Temple's bound for BeH₇¹⁰⁺ as a piece of the simple cubic lattice

Nuclei 1–8, of charges 4, 1, 1, 1, 1, 1, 1, 1, are fixed at (0,0,0), (0,1,0), (0,1,1), (1,0,0), (1,0,1), (1,1,1), (1,2,1) and (2,1,1). An electron in ℝ³, at distances r₁, …, r₈ from them, has H = −½Δ − 4/r₁ − 1/r₂ − … − 1/r₈ in atomic units. We enclose its ground energy E from a trial function's mean ⟨H⟩ and variance σ².

Bounds are rounded outwards (lower ones down, upper ones up), and gaps come from the printed numbers. Each basis's ⟨H⟩ and Eckart's numerator are rounded up, and ρ and Eckart's denominator down.

The point group Cs makes the sites within {2,4}, {3,5} and {7,8} equivalent. The distances, which the sums use unrounded, are
site | to 1 | to 2 | to 3 | to 4 | to 5 | to 6 | to 7 | to 8 | others' charge/distance, summed | ⟨H⟩ in its 1s orbital
1 | 0 | 1 | 1.41 | 1 | 1.41 | 1.73 | 2.45 | 2.45 | 4.81 | −12.8
2 | 1 | 0 | 1 | 1.41 | 1.73 | 1.41 | 1.73 | 2.24 | 8.02 | −6.85
3 | 1.41 | 1 | 0 | 1.73 | 1.41 | 1 | 1.41 | 2 | 7.32 | −6.60
6 | 1.73 | 1.41 | 1 | 1.41 | 1 | 0 | 1 | 1 | 7.72 | −6.74
7 | 2.45 | 1.73 | 1.41 | 2.24 | 2 | 1 | 0 | 1.41 | 5.57 | −5.46

The ground state has no node, so the group leaves it unchanged, and all trial functions below are invariant too. If ρ is at most the next level of that symmetry, then ⟨(H−E)(H−ρ)⟩ ≥ 0, so E ≥ ⟨H⟩ − σ²/(ρ − ⟨H⟩) once ⟨H⟩ < ρ. Birman–Schwinger with N Sturmian shells on each of the 8 sites and a bounded tail certifies these floors under the first three such levels:
N | lowest | second | third | time
2 | −20.1 | −10.7 | −9.94 | 50 ms
4 | −15.1 | −8.72 | −7.15 | 60 ms
6 | −13.8 | −8.50 | −6.85 | 0.3 s
8 | −13.3 | −8.43 | −6.79 | 1.8 s
9 | −13.16 | −8.404 | −6.772 | 3.3 s
So take ρ = −8.41.

As a first trial function u, add up
3e^(−1.5r₁²) + 10e^(−12r₁²).
With T = −½Δ and V = T − H, normalized u has ⟨T⟩ = 6.34, ⟨V⟩ = 18.61, ‖Tu‖² = 133.5, 2⟨Tu,Vu⟩ = 420.1 and ⟨V²⟩ = 510.4. So ⟨H⟩ is in [−12.28, −12.27] and σ² = ‖Hu‖² − ⟨H⟩² ≈ 133.5 − 420.1 + 510.4 − 150.6, from unrounded integrals, is at most 73.2, which gives E ≥ −12.28 − 73.2/3.86 ≥ −31.3.

Now give each site Gaussians with exponents 0.3×2.5ʲ, j = 0–31 for s, 1–10 for p, 1–6 for d and 2–4 for f, and keep their combinations of that symmetry; the interval integrals take 47 s. Temple uses the Ritz vector, and Lehmann's bound is Temple's maximized over the basis, which grows in j or in angular momentum, whichever gives the smaller σ². The split is the percentage of σ² within 0.03 of a site, from 0.03 to 0.3, and beyond 0.3 (uncertified).
basis | size | ⟨H⟩ | σ² ≤ | split | Temple | Lehmann | its gap/(−E)
s, j≤3 | 20 | −11.92 | 59.3 | 35/55/10 | −28.9 | −19.7 | 60%
s, j≤6 | 35 | −12.80 | 50.6 | 84/15/1 | −24.4 | −17.8 | 39%
s, j≤10 | 55 | −12.83 | 10.8 | 95/2/3 | −15.3 | −14.7 | 15%
s, j≤15 | 80 | −12.831 | 1.52 | 72/5/23 | −13.18 | −13.16 | 2.6%
s, j≤20 | 105 | −12.8313 | 0.536 | 22/12/66 | −12.953 | −12.930 | 0.77%
sp, j≤20 | 235 | −12.8720 | 0.132 | 83/2/15 | −12.902 | −12.901 | 0.23%
sp, j≤25 | 260 | −12.87209 | 0.0330 | 35/6/59 | −12.8795 | −12.8784 | 0.049%
spd, j≤25 | 386 | −12.87315 | 0.0127 | 87/2/11 | −12.8760 | −12.8759 | 0.021%
spd, j≤31 | 416 | −12.873150 | 0.00234 | 32/9/59 | −12.87368 | −12.87363 | 0.0037%
spdf, j≤31 | 503 | −12.873179 | 0.00137 | 54/10/36 | −12.87349 | −12.87347 | 0.0023%
In the last row Temple's bound is 0.00137/4.46 ≈ 0.00031 under ⟨H⟩, and beats the Sturmian floor −13.16.

Raising the top exponent from 2861 to 279397 divides σ² by 7.1 and lifts Temple's bound by 2.1, while the unrounded ⟨H⟩ moves by 0.0001. A missing cusp costs variance in proportion to (charge × ψ)² at the site. The best ψ has |ψ| = 4.5 at {1}, |ψ| = 0.16 at {2,4}, |ψ| = 0.041 at {3,5}, |ψ| = 0.019 at {6} and |ψ| = 0.0013 at {7,8}, which, counting every site, predicts shares of 100%, <1%, <1%, <1% and <1%; within 0.03 of the sites, the row s, j≤10 has 100%, <1%, <1%, <1% and <1%. In the row s, j≤3, Lehmann's vector cuts Temple's error, measured from −12.873179, 2.3-fold although only 38% of it is the wanted state; 51% is the last row's second Ritz state, at −8.36.

Leaving out some of the 503 functions moves the two unrounded bounds as follows:
left out | ⟨H⟩ rises by | Lehmann falls by
j>10 | 0.00014 | 0.57
exponents up to 0.75 | 0.00014 | 0.00029
p | 0.0048 | 0.012
d | 0.00062 | 0.0018
f | 3.0×10⁻⁵ | 0.00016
those on {1} | 1.6 | 1.4
those on {2,4} | 0.0010 | 0.0048
those on {3,5} | 5.4×10⁻⁵ | 0.00025
those on {6} | 5.8×10⁻⁶ | 3.4×10⁻⁵
those on {7,8} | 4.5×10⁻⁷ | 2.9×10⁻⁶

With ρ = −10.7 from N = 2, Temple's last gap would be 0.00063 in place of 0.00031. Lehmann's method with two levels under ρ = −6.78 gives E ≥ −12.87339. Its floor for the second level of this symmetry, with the second Ritz value, puts that level in [−8.35777, −8.35727], which is [4.51540, 4.51612] above E. By Eckart's inequality, at most (⟨H⟩ − E)/(ρ − E) ≤ 0.00022/4.46 ≤ 5.0×10⁻⁵ of the last Ritz vector's squared norm lies outside the true state. Altogether −12.87339 ≤ E ≤ −12.873179.